Choosing moments to bound the energy of a bow tie in the attractive Hubbard model

The five sites have one orbital each, and the six bonds are 1–2–3, 4–5, 1–3, 1–4 and 1–5. The Hamiltonian is H = −t Σ hᵢⱼ + U Σ nᵢ↑nᵢ↓, where hᵢⱼ = Σσ (c†ᵢσ cⱼσ + h.c.) hops along a bond. Here t = −1 and U = −4, so energies are in units of |t|.

E₀ is the lowest energy of this finite lattice model with four electrons. Which of 12 families of constraints raise a lower bound on it most cheaply?

Bounds are rounded outwards (lower ones down, upper ones up). Unless stated otherwise, gaps and percentages come from the printed numbers.

The one-electron levels are −1.562, −1 (twice), 1 and 2.562, so four free electrons leave an open shell, with two in the two orbitals at −1, at a total of −5.12. With the interaction, the best determinant found gives E₀ ≤ −10.00881, and a numerical eigenvector of spin 0 over 100 determinants gives E₀ ≤ −10.67120. Their difference, 0.66239, serves as the correlation energy.

A ground state makes the matrix ⟨A†B⟩ positive semidefinite for A, B in any list of operators, and has ⟨A†(Σnᵢ − 4)⟩ = 0, so the least ⟨H⟩ under these conditions is a lower bound. The first list has 1, cᵢσ, nᵢ, nᵢ↑nᵢ↓, cᵢ↑cᵢ↓, the spins Sᵢ and their adjoints. Averaging over spin rotations and the eight permutations of the sites that preserve H leaves 23 unknown moments, and the bound is −13.12311, which up to rounding is the free value plus U for two pairs. No state has the optimal moments found. They make site 1 empty, single and double with probabilities p₀ = 0.379, p₁ = 0.000 and p₂ = 0.621, for which Cauchy–Schwarz limits √(⟨h₁₂⟩² + ⟨h₁₃⟩² + ⟨h₁₄⟩² + ⟨h₁₅⟩²) to √(8p₁)(√p₀ + √p₂) = 0.00, yet they have √(0.970² + 0.970² + 0.970² + 0.970²) = 1.94.

At site 1 the equations of motion are
  [c₁↑, H] = c₂↑ + c₃↑ + c₄↑ + c₅↑ − 4n₁↓c₁↑,
  [n₁↓c₁↑, H] = −4n₁↓c₁↑ + (n₁↓c₂↑ − S⁻₁c₂↓ + c†₂↓c₁↑c₁↓) + (n₁↓c₃↑ − S⁻₁c₃↓ + c†₃↓c₁↑c₁↓) + (n₁↓c₄↑ − S⁻₁c₄↓ + c†₄↓c₁↑c₁↓) + (n₁↓c₅↑ − S⁻₁c₅↓ + c†₅↓c₁↑c₁↓).
They suggest some of these 12 candidates, each taken together with adjoints, spin-rotated images and i ↔ j:
- Hubbard operators: nᵢ↓cᵢ↑ on the 5 sites
- singlet pairs: cᵢ↑cⱼ↓ − cᵢ↓cⱼ↑ on the 6 bonds
- triplet pairs: cᵢ↑cⱼ↑ on the 6 bonds
- spin-dressed electrons: Sᶻᵢcⱼ↑ + S⁻ᵢcⱼ↓ on the 6 bonds
- charge-dressed electrons: nᵢcⱼ↑ on the 6 bonds
- pair-dressed holes: c†ⱼ↓cᵢ↑cᵢ↓ on the 6 bonds
- spin-3/2 operators: S⁺ᵢcⱼ↓ on the 6 bonds
- distant charge dressings: nᵢcₖ↑ on the 4 pairs i, k two bonds apart
- distant pair dressings: c†ₖ↓cᵢ↑cᵢ↓ on the 4 pairs i, k two bonds apart
- three-site density matrices: ρ ⪰ 0 on the 6 connected triples
- four-site density matrices: ρ ⪰ 0 on the 4 connected sets of four
- stationarity conditions: ⟨[H, A†B]⟩ = 0, true of any eigenstate, for A and B of the form cᵢ↑ or nᵢ↓cᵢ↑

Each round tries every candidate left. The table gives the share of the remaining gap that it closes, and in brackets the moments that it adds. Of those that close at least 2% and a third of the round's largest share, the best per added moment is kept. A row ends when its family is kept. We stop after six rounds. Figures for sets whose bounds aren't printed use unrounded values.

candidate | round 1 | round 2 | round 3 | round 4 | round 5 | round 6
Hubbard operators | 79% (7)
singlet pairs | 0% (12) | 0% (9) | 0% (9) | 0% (9) | 0% (6) | 0% (3)
triplet pairs | 0% (3) | 0% (3) | 0% (3) | 0% (3) | 0% (3) | 0% (0)
spin-dressed electrons | 60% (23) | 47% (21) | 60% (24) | 60% (28) | 73% (33)
charge-dressed electrons | 24% (22) | 81% (20)
pair-dressed holes | 0% (20) | 36% (23) | 71% (24) | 72% (28)
spin-3/2 operators | 0% (21) | 0% (17) | 0% (14) | 0% (14) | 0% (14) | 41% (3)
distant charge dressings | 0% (10) | 1% (11) | 40% (10)
distant pair dressings | 0% (9) | 0.1% (11) | 3% (19) | 12% (19) | 23% (11) | 31% (12)
three-site density matrices | 94% (91) | 80% (84) | 97% (69) | 96% (68) | 98% (54) | 99.9% (40)
four-site density matrices | 99.9% (461) | >99.9% (454) | >99.9% (435) | >99.9% (426) | >99.9% (400) | >99.9% (370)
stationarity conditions | 0% (6) | <0.1% (4) | 6% (4) | 6% (4) | 0% (4) | 14% (0)

round | added | moments | largest block | seconds for the kept set | E₀ ≥ | gap/correlation energy
1 | Hubbard operators | 30 | 4 | 0.04 | −11.19807 | 80%
2 | charge-dressed electrons | 50 | 6 | 0.05 | −10.77275 | 15%
3 | distant charge dressings | 60 | 7 | 0.06 | −10.73219 | 9.2%
4 | pair-dressed holes | 88 | 10 | 0.08 | −10.68837 | 2.6%
5 | spin-dressed electrons | 121 | 13 | 0.1 | −10.67585 | 0.70%
6 | spin-3/2 operators | 124 | 13 | 0.1 | −10.67396 | 0.42%

The pair-dressed holes work together with the Hubbard operators: they raise the bound by under 0.001 in round 1, but by 0.190 in round 2. Once the charge-dressed electrons are in, the gain from four-site density matrices falls from 0.527 to 0.102. Leaving one family out of the final set multiplies its gap by 5.1 (Hubbard operators), 19 (charge-dressed electrons), 5.2 (distant charge dressings), 4.2 (pair-dressed holes), 6.2 (spin-dressed electrons) and 1.68 (spin-3/2 operators).

Here are some uncertified moments of the optima found, beside the symmetry-averaged trial state's. Spin correlations are left out where the energy needn't fix them yet.

moment | round 1 | round 2 | round 6 | trial state
⟨n₁⟩ | 1.213 | 1.314 | 1.301 | 1.305
⟨n₂⟩ | 0.697 | 0.671 | 0.675 | 0.674
⟨n₁↑n₁↓⟩ | 0.488 | 0.528 | 0.529 | 0.530
⟨n₂↑n₂↓⟩ | 0.291 | 0.269 | 0.270 | 0.269
⟨h₁₂⟩ | −0.788 | −0.792 | −0.755 | −0.755
⟨h₂₃⟩ | −0.717 | −0.590 | −0.611 | −0.611
⟨S₁·S₂⟩ | – | – | −0.046 | −0.046
⟨S₂·S₃⟩ | – | – | −0.047 | −0.047

The mean occupations per one-electron orbital, each rounded on its own, are:

level | round 1 | round 2 | round 6 | trial state
−1.562 | 1.730 | 1.817 | 1.756 | 1.757
−1.000 | 1.055 | 0.966 | 0.980 | 0.979
1.000 | 0.117 | 0.141 | 0.171 | 0.172
2.562 | 0.043 | 0.109 | 0.112 | 0.112

With the multipliers checked in interval arithmetic, the families kept give −10.67396 ≤ E₀ ≤ −10.67120. For other values of U, here is the bracket with the first list and Hubbard operators, and the share of it that one more family closes.

U | −8 | −2 | 1 | 2 | 4 | 8 | 16
E₀ ≤ | −17.627 | −7.654 | −4.585 | −4.180 | −3.663 | −3.199 | −2.898
E₀ ≥ | −18.161 | −8.013 | −4.775 | −4.623 | −4.421 | −4.222 | −4.076
singlet pairs | 0% | 0% | 7% | 2% | 2% | 1% | 0%
triplet pairs | 0% | 0% | 0% | 0% | 0% | 0% | 0%
spin-dressed electrons | 37% | 58% | 94% | 91% | 87% | 84% | 84%
charge-dressed electrons | 87% | 76% | 53% | 52% | 55% | 65% | 76%
pair-dressed holes | 38% | 34% | 27% | 5% | 2% | 4% | 2%
spin-3/2 operators | 0% | 0% | 0% | 0% | 0% | 0% | 0%
distant charge dressings | 3% | 0.1% | 1% | 0.4% | 0.3% | 0.1% | 0.2%
distant pair dressings | 1% | 0% | 0.1% | 0.1% | 0% | 0.1% | 0.1%
three-site density matrices | 79% | 82% | 96% | 98% | 99% | 99.8% | >99.9%
four-site density matrices | >99.9% | >99.9% | >99.9% | >99.9% | >99.9% | >99.9% | >99.9%
stationarity conditions | 0.2% | <0.1% | 4% | 1% | 0.4% | 3% | 2%